Using the spin of an open shell in a 2-RDM bound: 7 electrons in 6 orbitals of the radical B1C[CH]O1

The radical C₂H₄BO (SMILES B1C[CH]O1, with its heavy atoms numbered from the left). Bond lengths in Å: B–O 1.38. We keep 7 electrons in 6 localized ROHF/cc-pVDZ orbitals of the doublet, and freeze the other 22. Filled in the mean field: 1 = σ(B–O), 2 = sp(O), 3 = p(O). Half filled: 4 = p(C3). Empty: 5 = p(B), 6 = σ*(B–O).

H = Σ h_pq E_pq + ½ Σ (pq|rs)(E_pq E_rs − δ_qr E_ps), where E_pq = a_p†a_q + b_p†b_q, and a and b annihilate up and down electrons. Our bounds are for this finite model, defined by these rounded integrals, with h_pq = h_qp, (pq|rs) = (qp|rs) = (rs|pq) and all others zero. Repulsion integrals under 10 were replaced by their mean field. All energies are in millihartree.
h11 = −4565, h22 = −4342, h33 = −3957, h44 = −2288, h55 = −2298, h66 = −2679, h12 = −229, h13 = 1, h14 = 29, h16 = 707, h24 = −15, h26 = 32, h34 = 337, h35 = 576, h45 = −158, h46 = 2, h56 = −10
(11|11) = 866, (11|22) = 619, (11|33) = 635, (11|44) = 324, (11|55) = 444, (11|66) = 634, (22|22) = 881, (22|33) = 639, (22|44) = 320, (22|55) = 351, (22|66) = 477, (33|33) = 647, (33|44) = 352, (33|55) = 382, (33|66) = 488, (44|44) = 531, (44|55) = 254, (44|66) = 282, (55|55) = 469, (55|66) = 447, (66|66) = 550
(12|12) = 42, (13|13) = 69, (15|15) = 14, (16|16) = 140, (23|23) = 62, (25|25) = 16, (26|26) = 27, (34|34) = 41, (35|35) = 66, (36|36) = 22, (45|45) = 13, (56|56) = 35
(11|12) = 11, (11|14) = −18, (11|16) = −140, (11|26) = −39, (11|34) = −91, (11|35) = −84, (11|45) = 16, (22|12) = 43, (22|14) = −11, (22|16) = −158, (22|24) = 15, (22|26) = 14, (22|34) = −88, (22|35) = −145, (22|45) = 42, (33|12) = 16, (33|16) = −128, (33|34) = −75, (33|35) = −121, (33|45) = 34, (44|12) = −11, (44|14) = 11, (44|16) = −29, (44|34) = 55, (44|35) = −25, (44|45) = 32, (55|16) = 25, (55|26) = −29, (55|34) = −40, (55|35) = 18, (55|45) = −25, (66|14) = −12, (66|16) = −42, (66|26) = −34, (66|34) = −61, (66|35) = −29
(12|16) = −22, (12|26) = −17, (12|34) = −12, (12|35) = −14, (13|14) = −22, (13|23) = 32, (13|24) = −11, (13|25) = −19, (13|36) = −16, (13|56) = 32, (14|23) = −12, (14|56) = −12, (15|23) = −10, (15|36) = 16, (15|56) = 11, (16|34) = 27, (16|35) = 74, (16|45) = −28, (23|24) = −18, (23|25) = −29, (23|36) = −10, (25|56) = −10, (26|35) = −10, (34|35) = 25, (35|45) = −24

How cheaply can we narrow the window on the energy E of the lowest doublet, and how much comes from its spin alone? The variational 2-RDM (two-electron reduced density matrix) lower bound, or bootstrap, is a semidefinite program. Its unknowns are the one- and two-body moments (expectation values), and it minimizes ⟨H⟩ under conditions that the true state meets. The moments that it finds, the minimizer, need not be those of any state. They can be taken real, and averaged over spin rotations. For an open shell, averaging over rotations makes the program smaller but the bound weaker. We start with the sum rules ⟨N⟩ = 7, ⟨E_pq N⟩ = 7⟨E_pq⟩ and ⟨S²⟩ = ¾, and with ⟨O†O⟩ ≥ 0 for every O that removes two electrons (the P condition), adds two (Q) or moves one (G). Our plan from the start is to take the state with Sz = S in place of the average over rotations. In the first step we compare that with some cheap conditions, and then we set a target for the gap. At each later step we try further conditions, going on to larger ones, up to a limit, if none gains much. We shortlist them by their results, and from that list keep the cheapest that meets the target, or else the cheapest that gains at least half as much as the best.

For orbital 1, say, α1 = a1†a1, β1 = b1†b1, α1′ = 1 − α1, n1 = E11, m1 = 2 − n1, q1 = n1 − 1, S1 is its spin, and z1 and s1 project on zero and single occupation. A configuration lists the number of electrons in each orbital. The upper bound comes from a trial state, here the lowest doublet eigenvector, at −16471.399. Its main configurations, with their weights rounded down, are 222100 98.0%, 121111 0.56%, 220120 0.33%, 022102 0.31%, 221110 0.23%, 222010 0.11%. Numbers are computed in floating point unless they are called proved. Proved bounds are rounded outwards. Unproved energies and gains can be off by 1 in their last digit, as we round them so that they add up. Working uses the printed numbers, an expectation value given without working uses the unrounded moments, and a 0 may be a small number rounded.

Step 1. P, Q and G give −16473.376, which leaves a gap of 1.977. We show a few of the moments, rounded, in units of 10⁻⁴. We mostly pick ones that differ a lot from the trial state's, or that a test below depends on.
moment | meaning | trial state | minimizer
n5 | electrons in p(B) | 204 | 269
q4 | excess electrons in p(C3) | −19 | −46
z3 | p(O) empty | 43 | 65
m1q4 | holes in σ(B–O) times excess electrons in p(C3) | −4 | 11
S3·S4 | spin correlation of p(O) and p(C3) | −8 | −51
E43 | an electron from p(O) to p(C3) | 26 | 96
E43² | a pair from p(O) to p(C3) | −19 | −59
Against the trial state, the minimizer changes the terms of H that move no electrons by +4.61. Among the others, it saves most on moving an electron from p(O) to p(C3) (−1.17), then two electrons from p(O) to p(C3) and p(B) (−1.13), then two electrons from σ(B–O) and p(O) to p(B) and σ*(B–O) (−0.81).

In this step we search separately for inequalities that involve the total spin, and reserve up to two numbered tests for them, even if other kinds of test promise more. To find the other numbered tests, we scan thousands of simple inequalities and equations at the minimizer, and pick a few that it breaks, favouring short ones with a large estimated gain.

(1) While p(O) holds one electron, the other orbitals have spin 0 or 1, to make ½ in all. Then S3·S = ½(S² + S3² − (S − S3)²) is ¾ or −¼. So S3·S ≥ −¼ s3.
⟨S3·S⟩ = ⟨¾ s3 + S1·S3 + S2·S3 + S3·S4 + S3·S5 + S3·S6⟩ = ¾(87) + (−16) + (−1) + (−51) + (−55) + 13 ≈ −45
⟨¼ s3 + S3·S⟩ = ¼(87) + (−45) = −23.25, which is impossible. The trial state gives 28.1. Mixing in 23.25/51.35 ≈ 45% of the trial state would repair it, so alone it can close at most that much of the gap.

(2) An orbital that is empty or doubly occupied acts as a spin ½ (Anderson's pseudospin), which adding a pair flips. W = ¼[(n3 − 1)(n4 − 1) + (E34² + E43²)] is a product of the pseudospins of p(O) and p(C3). It is ¼ or −¾ if neither is singly occupied, and otherwise 0. So W ≥ −¾(1 − s4).
⟨¾(1 − s4) + W⟩ = ⟨¾ + ¼ q4 − ¾ s4 − ¼ m3q4 + ½ E43²⟩ = 7500 + ¼(−46) − ¾(9954) − ¼(9) + ½(−59) = −8.75, which is impossible. The trial state gives 13.1. So alone it can close at most 8.75/21.85 ≈ 40% of the gap.

(3) An odd number of electrons in σ(B–O) and sp(O) leaves a net spin. With Y = m1 + m2 − 2 q4 − 1 and T = S1 + S2 + 2 S6, Y + 2Tz is odd, so its square is at least 1, and averaging over rotations gives 3Y² + 4T² ≥ 3.
⟨Y²⟩ = ⟨5 − m1 − m2 + 4 q4 + 2 z1 + 2 z2 − 4 s4 + 2 m1m2 − 4 m1q4 − 4 m2q4⟩ = 50000 − 146 − 14 + 4(−46) + 2(34) + 2(3) − 4(9954) + 2(6) − 4(11) − 4(4) = 9866
⟨T²⟩ = ⟨¾ s1 + ¾ s2 + 3 s6 + 2 S1·S2 + 4 S1·S6 + 4 S2·S6⟩ = ¾(78) + ¾(7) + 3(70) + 2(0) + 4(−51) + 4(−5) ≈ 50
⟨3Y² + 4T² − 3⟩ = 3(9866) + 4(50) − 30000 = −202, which is impossible. The trial state gives 361. So alone it can close at most 202/563 ≈ 36% of the gap.

Erdahl's T1 condition is ⟨O†O + OO†⟩ ≥ 0 for any sum O of products of three annihilators. The three-body terms cancel. T2 is like T1, but for products of a creator followed by two annihilators. Braces limit O to some orbitals. Three sets in braces give the orbitals for each of O's three factors. Doublet or quartet limits O to that spin. We can ask that a few orbitals have a positive reduced density matrix, with only the electron numbers and spins that the other orbitals can complete. Its higher moments are new unknowns, shared with any other condition on those orbitals.
A condition's cost is its number of Lagrange multipliers: one for an equation or inequality, and r(r + 1)/2 for each spin block with r rows, which makes 2034 for P, Q and G. Its least eigenvalue is that of its matrix at the current minimizer, in the moments' units, with a row for each distinct product of operators. Its gain is the rise in the bound when we add it and solve again. A density matrix has a row for each allowed state. Higher moments are chosen to make the least eigenvalue as large as possible, even where kept conditions share them.
Instead of averaging over rotations, we can take the member |ψ⟩ of the multiplet with Sz = S. Its up and down moments are then separate unknowns, the sum rules say that N↑ − 4, N↓ − 3 and S₊ = Σ a_p†b_p annihilate it, and each block has one change in Sz instead of one spin.
To search for good orbitals for a type of condition, we estimate the gains of many choices, solve with up to three of the most promising, and list the best. Other candidates may just take the orbitals of a numbered test. In all we solve with 14 conditions, and list 9.
condition | cost | least eigenvalue | gain
(2) alone | 1 | – | 0.030
(1) alone | 1 | – | 0.014
(3) alone | 1 | – | 0.024
density matrix of {3,4} | 15 | −4.5 | 0.185
quartet T2 on {3,4,6}†{1,5,6}{3,5,6} | 171 | −16 | 0.151
quartet T2 on {1,2,3,6} | 300 | −4.8 | 0.169
doublet T1 on {1,3,4,5,6} | 820 | −40 | 0.980
density matrix of {3,4,5,6} | 846 | −1.2 | 1.029
P, Q and G for Sz = S | 5772 | – | 1.272
Taking Sz = S gains most in this table, but we put a low cap on the others' cost. Adding all of T1 instead would gain 1.468 at a cost of 2695. As planned, we take Sz = S from now on, and the gap falls to 0.705. We set a target of 0.2.

Step 2. The unit is now 10⁻⁵.
moment | meaning | trial state | minimizer
m3n5 | holes in p(O) times electrons in p(B) | 2593 | 2783
α4 − β4 | spin density of p(C3) | 99586 | 99498
α5 − β5 | spin density of p(B) | 367 | 464
S4·S6 | spin correlation of p(C3) and σ*(B–O) | 0 | 36
E51E63 | electrons from σ(B–O) to p(B) and from p(O) to σ*(B–O) | 3632 | 2750

(4) In a doublet, the spins of p(C3) and p(B) are correlated equally along every axis, since S4·S5 − 3 S4z S5z has spin 2, which can't couple ½ to ½.
⟨S4·S5 − 3 S4z S5z⟩ = ⟨−½ α4α5 + ½ β4α5 + ½ α4β5 − a4†b5†b4a5 − ½ β4β5⟩ = −½(985) + ½(113) + ½(756) − (−24) − ½(3) = −35.5, which is impossible.

(5) This tests the amplitude for moving two electrons from p(O) and p(B) to σ(B–O) and σ*(B–O) with the T1 operators u = b3b4b5, v = b1b4b6 and w = b1b5b6, writing (u,v) for ⟨u†v + vu†⟩.
(u,u) = ⟨β3β4β5 + β3′β4′β5′⟩ = ⟨β3′ − β3′β4 − β3′β5 + β4β5⟩ = 990 − 142 − 841 + 3 = 10
(v,v) = ⟨β1β4β6 + β1′β4′β6′⟩ = ⟨β1′ − β1′β4 − β1′β6 + β4β6⟩ = 710 − 54 − 699 + 63 = 20
(w,w) = ⟨β1β5β6 + β1′β5′β6′⟩ = ⟨β1′ − β1′β5 − β1′β6 + β5β6⟩ = 710 − 125 − 699 + 123 = 9
(u,v) = ⟨b1†b6†b5b3⟩ = −27
(u,w) = ⟨−b1†b6†b4b3⟩ = −3
(v,w) = ⟨−b5†b4β1′ + b5†b4β6⟩ = −29 + 38 = 9
For O = 5u + 4v − w, (O,O) = 25(10) + 16(20) + 9 + 40(−27) − 10(−3) − 8(9) = −543, which is impossible. The trial state gives 143. So alone it can close at most 543/686 ≈ 79% of the gap.

T2′ extends T2 by letting each of its two squares add its own single annihilators, on any of the same orbitals, to O. Spin-resolved P, Q and G count only the part of O|ψ⟩ whose spin equals its Sz = M ≥ 0. With O′ = [S₊, O] and O″ = [S₊, O′], its squared norm is ⟨O†O⟩ − ⟨O′†O′⟩/(2M + 2) + ⟨O″†O″⟩/(2(2M + 2)(2M + 3)). The quadrupole sum rules say that all two-body operators of spin 2 have zero expectation in a doublet.
We solve with 20 conditions, and list 12. From a long list like this one we also drop some at random, but never the best of all.
condition | cost | least eigenvalue | gain
(5) alone | 1 | – | 0.029
quadrupole sum rules | 120 | – | 0.071
T2 on {1,6}†{4}{3,5} | 176 | −18 | 0.021
density matrix of {1,2,6} | 218 | – | 0.079
T1 on {1,3}{4,5}{5,6} | 462 | −13 | 0.030
T2′ on {4,5}†{6}{1,2,6} | 620 | −30 | 0.015
spin-resolved P | 786 | −7.9 | 0.003
spin-resolved Q | 786 | −8.8 | 0.009
T2 on {1,2,6}†{3,4}{3,4,5} | 1212 | −35 | 0.104
T1 on {1,2,3,5,6} | 2660 | −42 | 0.242
spin-resolved G | 3294 | −18 | 0.055
T2′ on {1,3,5}†{1,6}{3,5,6} | 3432 | −24 | 0.041
We keep T1 on {1,2,3,5,6}, and the gap falls to 0.463.

Step 3.
moment | meaning | trial state | minimizer
n5 | electrons in p(B) | 2040 | 2134
α4 − β4 | spin density of p(C3) | 99586 | 99539
α5 − β5 | spin density of p(B) | 367 | 405
S4·S6 | spin correlation of p(C3) and σ*(B–O) | 0 | 16
E61² | a pair from σ(B–O) to σ*(B–O) | −11107 | −11338

(6) In a doublet, the spins of sp(O) and p(C3) are correlated equally along every axis, since 3 S2z S4z − S2·S4 has spin 2, which can't couple ½ to ½.
⟨3 S2z S4z − S2·S4⟩ = ⟨−½ α2′α4 + ½ β2′α4 + ½ α2′β4 + a2†b4†b2a4 − ½ β2′β4⟩ = −½(55) + ½(46) + ½(2) + 1 − ½(7) = −6, which is impossible.

We solve with 12 conditions, and list 10.
condition | cost | least eigenvalue | gain
quadrupole sum rules | 120 | – | 0.024
density matrix of {1,2,4} | 218 | – | 0.013
T1 on {3,4,5,6} | 620 | −10 | 0.018
spin-resolved P | 786 | −3.8 | 0.001
spin-resolved Q | 786 | −3.7 | 0.005
density matrices of {1,2,4}, {1,2,5}, {1,2,6} and {3,4,5} | 872 | – | 0.031
T2 on {1,2,6}†{4,5}{3,4,5} | 1212 | −13 | 0.016
spin-resolved G | 3294 | −13 | 0.025
T2 on {1,2,6}†{4,5,6}{1,3,4,5} | 8412 | −17 | 0.051
all of T1 | 8610 | −23 | 0.207
We keep all of T1, and the gap falls to 0.256.

Step 4. The unit is now 10⁻⁴.
moment | meaning | trial state | minimizer
m3 | holes in p(O) | 185 | 190
n5 | electrons in p(B) | 204 | 210
α4 − β4 | spin density of p(C3) | 9959 | 9956
α5 − β5 | spin density of p(B) | 37 | 39
E61² | a pair from σ(B–O) to σ*(B–O) | −1111 | −1129
Against the trial state, the minimizer changes the terms of H that move no electrons by +0.807. Among the others, it saves most on moving a pair from σ(B–O) to σ*(B–O) (−0.257), then two electrons from σ(B–O) and p(O) to p(B) and σ*(B–O) (−0.243), then a pair from p(O) to p(B) (−0.108).

We solve with 13 conditions, and list 11.
condition | cost | least eigenvalue | gain
quadrupole sum rules | 120 | – | 0.008
density matrix of {1,2,6} | 218 | – | 0.011
spin-resolved Q | 786 | −0.21 | 0.001
spin-resolved P | 786 | 0 | 0.000
density matrices of {1,2,3}, {1,2,4}, {1,2,5} and {1,2,6} | 872 | – | 0.014
T1 on {1,2,3,4,5} | 2660 | 0.04 | 0.000
spin-resolved G | 3294 | −0.52 | 0.007
T2 on {1,2,6}†{4,5,6}{1,3,4,5} | 8412 | −0.29 | 0.002
T2′ on {1,2,6}†{1,2,6}{3,4,5} | 9498 | −0.68 | 0.026
T2′ on {1,2,3,4,5,6}†{1,2,5,6}{1,2,5,6} | 22212 | −0.85 | 0.023
T2′ on {1,2,3,5,6}†{1,3,5,6}{1,2,3,4,5,6} | 63776 | −2.3 | 0.129
The last addition has cut the gain of T2 on {1,2,6}†{4,5,6}{1,3,4,5} from 0.051 to 0.002. We keep T2′ on {1,2,3,5,6}†{1,3,5,6}{1,2,3,4,5,6}, and the gap falls to 0.127.

That meets the target. All three spin-resolved conditions and the quadrupole sum rules, in place of our additions, would leave 0.579. Leaving out each addition in turn would lose 0.000, 0.009 and 0.129. So all of T1, the costliest that the target can spare, could now be dropped, which would save 8610 and leave a gap of 0.136. For comparison, P, Q and G for Sz = S would leave 0.256 with all of T1 at a cost of 8610, or 0.009 with all of T2′ at a cost of 109632.

For the conditions that we kept, the Lagrange multipliers write H as a constant plus terms with nonnegative expectation values (a sum-of-squares certificate, too long to print). Rounding them and the trial state, checking in exact arithmetic and rounding the result outwards proves −16471.526 ≤ E ≤ −16471.399.
Evaluating the certificate in the trial state shows where the remaining gap is, rounded so as to add up: 0.002 in P, 0.006 in Q, 0.079 in G, 0.004 in all of T1 and 0.036 in T2′ on {1,2,3,5,6}†{1,3,5,6}{1,2,3,4,5,6}. The other condition has under 0.001.